Chiral two-photon Rabi model: bounds on ⟨b†b⟩

A doublet (σz = ±1, σ₊ = σ₋† = |↑⟩⟨↓|) couples to untruncated oscillators a and b. In units of a's quantum,
H = a†a + b†b + 0.1σz + 0.4(a²σ₊ + a†²σ₋) + 0.4(b†²σ₊ + b²σ₋).
Enclose ⟨b†b⟩ in the lowest of the states that H connects to |0,0,↓⟩ (no quanta in a, none in b).

Bounds are rounded outwards (lower ones down, upper ones up), and pivots are rounded down. Widths come from the printed numbers.

a²σ₊ annihilates |0,0,↓⟩, and b†²σ₊ and a†²σ₋ alternately generate |0,0,↓⟩, |0,2,↑⟩, |2,2,↓⟩, |2,4,↑⟩, |4,4,↓⟩, …. In this chain d(n) = ⟨n|H|n⟩ and β(n) = ⟨n−1|H|n⟩², counting sites from 0.
|2j,2j,↓⟩: d(2j) = 2j + 2j − 0.1 = 4j − 0.1, β(2j) = 0.16(2j)(2j−1).
|2j,2j+2,↑⟩: d(2j+1) = 2j + (2j+2) + 0.1 = 4j + 2.1, β(2j+1) = 0.16(2j+2)(2j+1).
Thus d = −0.1, 2.1, 3.9, 6.1, 7.9, 10.1, 11.9, 14.1, … and β = 0, 0.32, 0.32, 1.92, 1.92, 4.8, 4.8, 8.96, ….

The lowest state is a trial state for H + εb†b, whose lowest level therefore obeys E(ε) ≤ E(0) + ε⟨b†b⟩. So E(0) is needed from above, and E(±ε) from below. The state ψ = (100, −25, 4, −1) has Σψ² = 10642 and Σdψ² = −1000 + 1312.5 + 62.4 + 6.1 = 381, and the links subtract 2(2500√0.32 + 100√0.32 + 4√1.92) ≥ 2952.6, so ⟨H⟩ ≤ (381 − 2952.6)/10642 ≤ −0.2416. Its own value of b†b, (1250 + 32 + 4)/10642 ≈ 0.121, is no bound.

For ε = 0.05, d(2j) = 4.1j − 0.1 and d(2j+1) = 4.1j + 2.2. For any weight q > 0, a link can lower the energy by at most qψ(n)² + (β/q)ψ(n−1)², by a completed square. So H ≥ diag R, with R(n) = d(n) − q(n) − β(n+1)/q(n+1) and q(0) = 0. The weights q(2j) = 1.25(2j) and q(2j+1) = 1.25(2j+2) give
R(2j) = 4.1j − 0.1 − 1.25(2j) − 0.128(2j+1) = 1.344j − 0.228,
R(2j+1) = 4.1j + 2.2 − 1.25(2j+2) − 0.128(2j+1) = 1.344j − 0.428.
Beyond site 3, R(n) ≥ R(5) = 2.26 ≥ x = −0.2361, so there the pivots of H − x, eliminated inwards by p(n) = d(n) − x − β(n+1)/p(n+1), are at least q(n). From q(4) = 5, rounding down:
p(3): 6.5361 − 1.92/5 → 6.1521
p(2): 4.2361 − 1.92/6.1521 → 3.924
p(1): 2.4361 − 0.32/3.924 → 2.3545
p(0): 0.1361 − 0.32/2.3545 → 0.0001
All are positive, so E(0.05) ≥ −0.2361.

For ε = −0.05, d(2j) = 3.9j − 0.1 and d(2j+1) = 3.9j + 2. The same q gives R(2j) = 1.144j − 0.228 and R(2j+1) = 1.144j − 0.628. Beyond site 3, R(n) ≥ R(5) = 1.66 ≥ x = −0.2482, and from q(4) = 5:
p(3): 6.1482 − 1.92/5 → 5.7642
p(2): 4.0482 − 1.92/5.7642 → 3.7151
p(1): 2.2482 − 0.32/3.7151 → 2.162
p(0): 0.1482 − 0.32/2.162 → 0.0001
So E(−0.05) ≥ −0.2482.

Hence ⟨b†b⟩ ≥ (−0.2361 + 0.2416)/0.05 = 0.11 and ⟨b†b⟩ ≤ (−0.2416 + 0.2482)/0.05 = 0.132. With more digits in the energies, and ⟨b†b⟩ ≈ 0.121 as the scale:
last site kept | ε | lower | upper | width/⟨b†b⟩
1 | ±0.1 | 0.03 | 0.21 | 1.5
1 | ±0.01 | −0.63 | 0.87 | 12
1 | ±0.001 | −7.4 | 7.6 | 124
3 | ±0.1 | 0.111 | 0.132 | 0.17
3 | ±0.01 | 0.1173 | 0.1244 | 0.059
3 | ±0.001 | 0.095 | 0.147 | 0.43
7 | ±0.1 | 0.111 | 0.132 | 0.17
7 | ±0.01 | 0.1198 | 0.1218 | 0.017
7 | ±0.001 | 0.12069 | 0.12090 | 0.0017

The curvature −E″(0) ≈ 0.20 adds about 0.20|ε| to the width at small ε, while errors in the energies are divided by |ε|. From the row with last site 7 and ε = ±0.001, 0.12069 ≤ ⟨b†b⟩ ≤ 0.12090.